Ground-state bootstrap of three capacitively coupled Josephson junctions

Superconducting islands 1, 2 and 3 and the ground, 0, are joined by the junctions 1–2 (area 2), 2–0 and 2–3 (area 0.5). A junction of the default area, 1, has capacitance C and Josephson energy 2, in units of e²/2C. A further capacitance C joins each of 1–0, 2–0 and 3–0. H = 4nᵀc⁻¹n + V, where c is the capacitance matrix in units of C, nⱼ = −i ∂/∂φⱼ counts Cooper pairs, with no cut-off, and
  V = −2 cos φ₂ − 4 cos(φ₁ − φ₂) − cos(φ₂ − φ₃).
Bound the ground energy E₀ on both sides.

Bounds, including derived ones, are rounded outwards (lower ones down, upper ones up). Gaps and growth factors come from the printed numbers.

Here c = [3, −2, 0; −2, 4.5, −0.5; 0, −0.5, 1.5], so the charging energy is (52n₁² + 48n₁n₂ + 16n₁n₃ + 36n₂² + 24n₂n₃ + 76n₃²)/27. The ground state is invariant under (φ₁, φ₂, φ₃) → (−φ₁, −φ₂, −φ₃). For an angle θ, write i[H, θ] = 2κm with [θ, m] = i, and V′ = i[m, V]. The stationarity of m sin tθ is the recursion 2κt⟨m cos tθ m⟩ = ⟨V′ sin tθ⟩ − ½κt³⟨cos tθ⟩. For instance, at t = 1:
  θ = φ₁ − φ₂: κ = 40/27, m = 0.7n₁ − 0.3n₂ − 0.1n₃, V′ = −0.6 sin φ₂ + 4 sin(φ₁ − φ₂) − 0.2 sin(φ₂ − φ₃)
    ⟨m cos θ m⟩ = (540 + 81⟨cos φ₁⟩ + 27⟨cos(φ₁ − φ₃)⟩ − 200⟨cos(φ₁ − φ₂)⟩ − 81⟨cos(φ₁ − 2φ₂)⟩ − 540⟨cos(2φ₁ − 2φ₂)⟩ − 27⟨cos(φ₁ − 2φ₂ + φ₃)⟩)/800
  θ = φ₂: κ = 4/3, m = (2n₁ + 3n₂ + n₃)/3, V′ = (6 sin φ₂ − 4 sin(φ₁ − φ₂) + 2 sin(φ₂ − φ₃))/3
    ⟨m cos θ m⟩ = 0.375 + 0.25⟨cos φ₁⟩ − 0.25⟨cos φ₂⟩ + 0.125⟨cos φ₃⟩ − 0.375⟨cos 2φ₂⟩ − 0.25⟨cos(φ₁ − 2φ₂)⟩ − 0.125⟨cos(2φ₂ − φ₃)⟩
  θ = φ₂ − φ₃: κ = 88/27, m = (2n₁ + 3n₂ − 8n₃)/11, V′ = (6 sin φ₂ − 4 sin(φ₁ − φ₂) + 11 sin(φ₂ − φ₃))/11
    ⟨m cos θ m⟩ = (297 + 162⟨cos φ₃⟩ + 108⟨cos(φ₁ − φ₃)⟩ − 968⟨cos(φ₂ − φ₃)⟩ − 162⟨cos(2φ₂ − φ₃)⟩ − 108⟨cos(φ₁ − 2φ₂ + φ₃)⟩ − 297⟨cos(2φ₂ − 2φ₃)⟩)/3872

For a real periodic F, H is the local energy ε = (H exp F)/exp F plus a positive form in the operators ∂ⱼ − ∂ⱼF. Take
  F = 0.6 cos φ₂ + 0.9 cos(φ₁ − φ₂) + 0.2 cos(φ₂ − φ₃)
  ∂₁F = −0.9 sin(φ₁ − φ₂)
  ∂₂F = −0.6 sin φ₂ + 0.9 sin(φ₁ − φ₂) − 0.2 sin(φ₂ − φ₃)
  ∂₃F = 0.2 sin(φ₂ − φ₃)
  ε = (−611 − 162 cos φ₁ − 810 cos φ₂ − 72 cos φ₃ − 36 cos(φ₁ − φ₃) − 1800 cos(φ₁ − φ₂) + 162 cos 2φ₂ − 235 cos(φ₂ − φ₃) + 162 cos(φ₁ − 2φ₂) + 72 cos(2φ₂ − φ₃) + 405 cos(2φ₁ − 2φ₂) + 36 cos(φ₁ − 2φ₂ + φ₃) + 44 cos(2φ₂ − 2φ₃))/675
A sum of squares proves ε ≥ −4.33, so E₀ ≥ −4.33. With more harmonics,
  F = 0.12 cos φ₁ + 0.81 cos φ₂ + 1.23 cos(φ₁ − φ₂) − 0.05 cos 2φ₂ + 0.23 cos(φ₂ − φ₃) − 0.02 cos(φ₁ − 2φ₂) − 0.06 cos(2φ₁ − 2φ₂)
  ε = (−226289 − 29682 cos φ₁ − 123888 cos φ₂ − 22356 cos φ₃ + 1152 cos 2φ₁ + 19044 cos(φ₁ + φ₂) − 11316 cos(φ₁ − φ₃) − 272256 cos(φ₁ − φ₂) + 23097 cos 2φ₂ + 2760 cos(φ₂ + φ₃) − 33800 cos(φ₂ − φ₃) + 26496 cos(2φ₁ − φ₂) − 1440 cos(φ₁ + 2φ₂) + 2208 cos(φ₁ + φ₂ − φ₃) − 2208 cos(φ₁ − φ₂ + φ₃) + 736 cos(φ₁ − φ₂ − φ₃) + 53234 cos(φ₁ − 2φ₂) − 14580 cos 3φ₂ + 22356 cos(2φ₂ − φ₃) + 1104 cos(2φ₁ − φ₂ − φ₃) + 103242 cos(2φ₁ − 2φ₂) + 11316 cos(φ₁ − 2φ₂ + φ₃) − 11268 cos(φ₁ − 3φ₂) + 900 cos 4φ₂ − 2760 cos(3φ₂ − φ₃) + 11638 cos(2φ₂ − 2φ₃) − 2016 cos(3φ₁ − 2φ₂) − 12228 cos(2φ₁ − 3φ₂) − 736 cos(φ₁ − 3φ₂ + φ₃) + 480 cos(φ₁ − 4φ₂) − 29520 cos(3φ₁ − 3φ₂) − 1104 cos(2φ₁ − 3φ₂ + φ₃) + 820 cos(2φ₁ − 4φ₂) + 624 cos(3φ₁ − 4φ₂) + 1440 cos(4φ₁ − 4φ₂))/135000
Now ε ≥ −3.92, so E₀ ≥ −3.92.

At level L, an operator O combines products of up to L of V's exponentials, and of up to L − 1 with one nⱼ. Every state has ⟨O†O⟩ ≥ 0, and the ground state is stationary and has ⟨O†[H, O]⟩ ≥ 0 too. The least and greatest ⟨H⟩ that they allow bound E₀, by exactly checked semidefinite duals. The gap is from the lower bound to the best trial energy, relative to the zero-point energy, E₀ − min V ≈ 3.49.

L | operators | lower, from ⟨O†O⟩ alone | lower | upper | gap | seconds
1 | 10 | −3.92 | −3.78 | none | 0.078 | 0.08
2 | 46 | −3.541 | −3.5157 | −2.27 | 0.0019 | 2

Trial states give E₀ ≤ −2.55 (a product state) and E₀ ≤ −3.5089 (all |nⱼ| ≤ 9). The bootstrap's upper bound can't pass about −3.17, the ground energy with n shifted by (0.5, 0.5, 0.5), whose commutators are the same. With constraints left out at level 2:

restriction | lower | distance from the best trial energy grows by
⟨O†[H, O]⟩ ≥ 0 only at level 1, stationarity kept | −3.540 | ×4.6
no product of two exponentials | −3.557 | ×7.1
no new operator uses φ₁ − φ₂ | −3.65 | ×21
no new operator uses φ₂ | −3.61 | ×15
no new operator uses φ₂ − φ₃ | −3.546 | ×5.5

The constraints bound other means too. The last two columns are uncertified.

mean of | certified at level 2, with ⟨H⟩ ≤ the trial energy | an optimum of ⟨O†O⟩ ≥ 0 at level 1 | product state
cos(φ₁ − φ₂) | [0.7802, 0.7884] | 0.79 | 0.59
cos φ₂ | [0.695, 0.724] | 0.72 | 0.82
cos(φ₂ − φ₃) | [0.279, 0.336] | 0.44 | 0.22
n₁² | [0.514, 0.540] | 0.42 | 0.37
n₁n₂ | [−0.470, −0.447] | −0.36 | 0 within 10⁻⁴
n₃² | [0.043, 0.065] | 0.062 | 0.038

O = −sin φ₂ − 0.4 sin(φ₁ − φ₂) + 0.1 sin(φ₂ − φ₃) has zero mean, ⟨O[H, O]⟩ ≤ 0.803 and ⟨O²⟩ ≥ 0.367, so E₁ − E₀ ≤ 2.189 (diagonalization gives 1.811). The harmonic approximation min V + ½Σω, with min V ≈ −7 and ω ≈ 1.77, 2.70, 3.65, gives −2.94, which is provably too high.